Is the CCSD density matrix that of any state? H₂AsOH with As–O at 3.6 Å, (6e, 6o)

The model geometry is Cs, with these bond lengths in Å: As–O 1.80; O–H1 0.96; As–H2, As–H3 1.53. Angles: H2–As–O 96°, H1–O–As 109°. Dihedral: H2–As–O–H1 134°. From there As–O is set to 3.6 Å, the pieces moving rigidly. H is the Coulomb Hamiltonian of 6 electrons in the 6 natural orbitals of a ¹A′ CASSCF/cc-pVDZ solution, with 19 inner orbitals (14 a′, 5 a″) kept full. This finite model is defined by its integrals in double precision, and its lower bounds say nothing about the continuum.

Orbitals (Cs labels; main atomic weights):
1 (a′): σ(As–H); As 4p 54%, H2/H3 1s 44%
2 (a″): σ(As–H); H2/H3 1s 54%, As 4p 45%
3 (a′): σ(As–O); O 2p 52%, As 4p 48%
4 (a′): σ*(As–O); As 4p 52%, O 2p 48%
5 (a″): σ*(As–H); As 4p 53%, H2/H3 1s 45%
6 (a′): σ*(As–H); H2/H3 1s 49%, As 4p 34%

The determinant Φ with occupations |222000⟩ lies at −2310.5183 hartree. E is H's lowest singlet eigenvalue, in millihartree (mEh) from there, and −E will be called the correlation energy. Which positivity conditions do the CCSD moments break, and does that take the CCSD energy below E?

Energy bounds are rounded outwards (lower ones down, upper ones up), and the Hartree–Fock, MP2, CCSD and CCSD(T) energies towards E. The bounds' gaps, and the percentages that follow, come from the printed numbers.

⟨H⟩ is linear in the one- and two-electron density matrices (the moments), so its minimum under conditions that every state obeys is a lower bound, here certified in interval arithmetic. The minimizing moments are called the optimum. With annihilators a, occupations n = a†a and their total N, ⟨B†B⟩ ≥ 0 for any linear combination B of monomials aa (D), a†a† (Q) or a†a (G). For aaa (T1) or a†aa (T2), the three-electron terms cancel in ⟨B†B + BB†⟩ ≥ 0. The moments are spin-invariant, and obey the sum rules ⟨X(N − 6)⟩ = ⟨XS_z⟩ = 0 for X = 1 or a†a.

Full CI (95 ¹A′ functions) gives a state Ψ with the leading weights |222000⟩ 0.577, |220200⟩ 0.393, |112011⟩ 0.0073, |110211⟩ 0.0050, |202020⟩ 0.0036, |200220⟩ 0.0025. Ψ proves E ≤ −214.397 and is numerically exact, so a lower bound's gap to that is its own slack. MP2, CCSD (iterated from the CISD amplitudes) and CCSD(T) are floating-point values for the same H, on the restricted Hartree–Fock solution that Φ relaxes to. Its HOMO–LUMO gap is 0.20 hartree. In mEh from Φ, it lies at −6.093, MP2 at −141.297, CCSD at −214.545 and CCSD(T) at −214.775.

The CCSD moments are symmetrized matrix elements between its left (Λ) and right states. They obey the sum rules and give its energy, but since the two states differ, squares need not be positive. Like the optima, they are uncertified. In this selection, n with no arrow counts both spins, and S is an orbital's spin.
rounded mean of | Ψ | CCSD | DQG+T1+T2 | DQG
n₁ | 1.974 | 1.974 | 1.974 | 1.971
n₂ | 1.967 | 1.967 | 1.967 | 1.968
n₃ | 1.189 | 1.186 | 1.189 | 1.197
n₄ | 0.811 | 0.814 | 0.811 | 0.804
n₅ | 0.030 | 0.031 | 0.030 | 0.032
n₆ | 0.028 | 0.028 | 0.028 | 0.029
a†₄↑a†₄↓a₃↓a₃↑ | −0.490 | −0.489 | −0.490 | −0.490
a†₅↑a†₅↓a₂↓a₂↑ | −0.078 | −0.078 | −0.078 | −0.091
a†₆↑a†₆↓a₁↓a₁↑ | −0.062 | −0.062 | −0.062 | −0.077
S₁·S₂ | −0.009 | −0.009 | −0.009 | −0.005

An eigenvalue is the least value of a condition's mean square over B with coefficients of norm 1. For the CCSD moments:
condition | eigenvalue | its operator B
D | −0.00031 | 0.71 a₅↓a₄↑ − 0.71 a₅↑a₄↓ + …
Q | −0.00032 | 0.70 a†₂↑a†₃↓ − 0.70 a†₂↓a†₃↑ + 0.11 a†₁↑a†₂↓ − 0.11 a†₁↓a†₂↑ + …
G | −0.0015 | 0.59 a†₂↑a₅↓ − 0.53 a†₁↑a₆↓ − 0.48 a†₃↑a₄↓ + 0.36 a†₄↑a₃↓ + …
T1 | −0.00018 | 0.57 a₄↑a₃↓a₂↑ − 0.54 a₄↑a₃↑a₂↓ + 0.38 a₅↑a₃↓a₃↑ + 0.29 a₅↑a₄↓a₄↑ + 0.28 a₅↑a₄↑a₃↓ + …
T2 | −0.0075 | 0.60 a†₃↓a₄↓a₄↑ − 0.45 n₄↑a₃↑ − 0.45 n₄↓a₃↑ + 0.33 n₃↓a₃↑ − 0.18 n₅↓a₃↑ + …

CCSD violates D, for example on orbitals 3 [σ(As–O)] and 4 [σ*(As–O)]. Take B₁ = a₃↓a₃↑ and B₂ = a₄↓a₄↑.
rounded mean of | Ψ | CCSD
B₁†B₁ = n₃↑n₃↓ | 0.59292 | 0.59123
B₂†B₂ = n₄↑n₄↓ | 0.40421 | 0.40489
B₁†B₂ = a†₃↑a†₃↓a₄↓a₄↑ | −0.48954 | −0.48942
In the last column the cross term's size exceeds the Cauchy–Schwarz limit √(0.59123×0.40489) = 0.48927. For B = 5B₁ + 6B₂, ⟨B†B⟩ = 25×0.59123 + 36×0.40489 − 60×0.48942 = −0.00841, against 0.00216 in Ψ.

CCSD violates G, for example on orbitals 2 [σ(As–H)], 3 [σ(As–O)], 4 [σ*(As–O)] and 5 [σ*(As–H)]. Take B₁ = a†₅↑a₃↑, B₂ = a†₅↓a₃↓ and B₃ = a†₂↑a₄↑.
rounded mean of | Ψ | CCSD
B₁†B₁ = n₃↑(1−n₅↑) = n₃↑ − n₃↑n₅↑ | 0.58564 | 0.57842
B₂†B₂ = n₃↓(1−n₅↓) = n₃↓ − n₃↓n₅↓ | 0.58564 | 0.57842
B₃†B₃ = (1−n₂↑)n₄↑ = n₄↑ − n₂↑n₄↑ | 0.00692 | 0.00076
B₁†B₂ = a†₃↑a₅↑a†₅↓a₃↓ = −a†₃↑a†₅↓a₅↑a₃↓ | 0.00042 | 0.00067
B₁†B₃ = a†₃↑a₅↑a†₂↑a₄↑ = a†₂↑a†₃↑a₅↑a₄↑ | −0.00817 | −0.01080
B₂†B₃ = a†₃↓a₅↓a†₂↑a₄↑ = a†₂↑a†₃↓a₅↓a₄↑ | −0.01871 | −0.02142
For B = B₁ + 2B₂ + 42B₃, the last column gives ⟨B†B⟩ = 0.57842 + 4×0.57842 + 1764×0.00076 + 4×0.00067 − 84×0.01080 − 168×0.02142 = −0.27034, against 11.30720 in Ψ.

CCSD violates T1, for example on orbitals 2 [σ(As–H)], 3 [σ(As–O)], 4 [σ*(As–O)] and 5 [σ*(As–H)]. Take B₁ = a₅↑a₄↓a₄↑, B₂ = a₅↑a₃↓a₃↑, B₃ = a₄↑a₃↑a₂↓ and B₄ = a₄↑a₃↓a₂↑ (braces are anticommutators).
rounded mean of | Ψ | CCSD
{B₁†, B₁} = n₄↑n₄↓n₅↑ + (1−n₄↑)(1−n₄↓)(1−n₅↑) = 1 − n₄↑ − n₄↓ − n₅↑ + n₄↑n₄↓ + n₄↑n₅↑ + n₄↓n₅↑ | 0.59022 | 0.57659
{B₂†, B₂} = n₃↑n₃↓n₅↑ + (1−n₃↑)(1−n₃↓)(1−n₅↑) | 0.40690 | 0.41954
{B₃†, B₃} = n₂↓n₃↑n₄↑ + (1−n₂↓)(1−n₃↑)(1−n₄↑) | 0.00144 | 0.00198
{B₄†, B₄} = n₂↑n₃↓n₄↑ + (1−n₂↑)(1−n₃↓)(1−n₄↑) | 0.00055 | 0.00065
{B₁†, B₂} = [n₅↑ + (1−n₅↑)]a†₄↑a†₄↓a₃↓a₃↑ = a†₄↑a†₄↓a₃↓a₃↑ | −0.48954 | −0.48942
{B₁†, B₃} = [n₄↑ + (1−n₄↑)]a†₄↓a†₅↑a₃↑a₂↓ = a†₄↓a†₅↑a₃↑a₂↓ | −0.01871 | −0.02142
{B₁†, B₄} = [n₄↑ + (1−n₄↑)]a†₄↓a†₅↑a₃↓a₂↑ = a†₄↓a†₅↑a₃↓a₂↑ | 0.01054 | 0.01062
{B₂†, B₃} = −[n₃↑ + (1−n₃↑)]a†₃↓a†₅↑a₄↑a₂↓ = −a†₃↓a†₅↑a₄↑a₂↓ | 0.01617 | 0.02030
{B₂†, B₄} = [n₃↓ + (1−n₃↓)]a†₃↑a†₅↑a₄↑a₂↑ = a†₃↑a†₅↑a₄↑a₂↑ | −0.00911 | −0.01019
{B₃†, B₄} = [n₄↑ + (1−n₄↑)]a†₂↓a†₃↑a₃↓a₂↑ = a†₂↓a†₃↑a₃↓a₂↑ | −0.00055 | −0.00069
For B = 4B₁ + 5B₂ − 6B₃ + 6B₄, the last column gives ⟨B†B + BB†⟩ = 16×0.57659 + 25×0.41954 + 36×0.00198 + 36×0.00065 − 40×0.48942 + 48×0.02142 + 48×0.01062 − 60×0.02030 − 60×0.01019 + 72×0.00069 = −0.00998, against 0.03286 in Ψ.

CCSD violates T2, for example on orbitals 2 [σ(As–H)], 3 [σ(As–O)] and 4 [σ*(As–O)]. Take B₁ = a†₄↓a₃↓a₃↑, B₂ = n₂↑a₄↑ and B₃ = n₄↓a₄↑, with {B₁†, B₂} = 0.
rounded mean of | Ψ | CCSD
{B₁†, B₁} = n₃↑n₃↓(1−n₄↓) + (1−n₃↑)(1−n₃↓)n₄↓ = n₄↓ + n₃↑n₃↓ − n₃↑n₄↓ − n₃↓n₄↓ | 0.9971 | 0.9961
{B₂†, B₂} = n₂↑n₄↑ + n₂↑(1−n₄↑) | 0.9837 | 0.9834
{B₃†, B₃} = n₄↑n₄↓ + (1−n₄↑)n₄↓ | 0.4056 | 0.4068
{B₁†, B₃} = a†₃↑a†₃↓a₄↓a†₄↓a₄↓a₄↑ = a†₃↑a†₃↓a₄↓a₄↑ | −0.4895 | −0.4894
{B₂†, B₃} = n₂↑n₄↑n₄↓ + n₂↑(1−n₄↑)n₄↓ = n₂↑n₄↓ | 0.3991 | 0.4067
For B = 5B₁ − 4B₂ + 10B₃, the last column gives ⟨B†B + BB†⟩ = 25×0.9961 + 16×0.9834 + 100×0.4068 − 100×0.4894 − 80×0.4067 = −0.1591, against 0.3487 in Ψ.

The lower bounds L are:
conditions | L | gap over −E | seconds
DQ | −255.153 | 19% | 0.03
DQG | −216.486 | 0.97% | 0.05
DQG+T1 | −214.623 | 0.11% | 0.09
DQG+T1+T2 | −214.401 | 0.0019% | 0.5
Each comes with an identity ⟨H⟩ − L = a sum of squares, which holds for any moments that obey the sum rules. Split by condition, the certificates found give, in mEh:
certificate | moments | D | Q | G | T1 | T2 | rounding | ⟨H⟩ − L
DQ | Ψ | 20.392 | 20.362 | – | – | – | 0.002 | 40.756
DQ | CCSD | 20.623 | 19.984 | – | – | – | 0.001 | 40.608
DQG | Ψ | 0.343 | 0.212 | 1.533 | – | – | 0.001 | 2.089
DQG | CCSD | 0.320 | 0.215 | 1.406 | – | – | 0.000 | 1.941
DQG+T1 | Ψ | 0.007 | 0.013 | 0.093 | 0.111 | – | 0.002 | 0.226
DQG+T1 | CCSD | −0.002 | −0.051 | −0.011 | 0.141 | – | 0.001 | 0.078
DQG+T1+T2 | Ψ | 0.001 | 0.000 | 0.001 | 0.000 | 0.001 | 0.001 | 0.004
DQG+T1+T2 | CCSD | −0.032 | −0.015 | 0.006 | 0.001 | −0.104 | 0.000 | −0.144

Only DQG+T1+T2 shows that CCSD is below E, and puts it at least 0.144 mEh below (about 0.067% of −E). The most negative term of the DQG+T1+T2 certificate is from T2. DQG+T1 already shows that CCSD(T) is below E, and DQG+T1+T2 puts it at least 0.374 mEh below (about 0.17% of −E). MP2 is at least 73.100 mEh above E (about 34% of −E).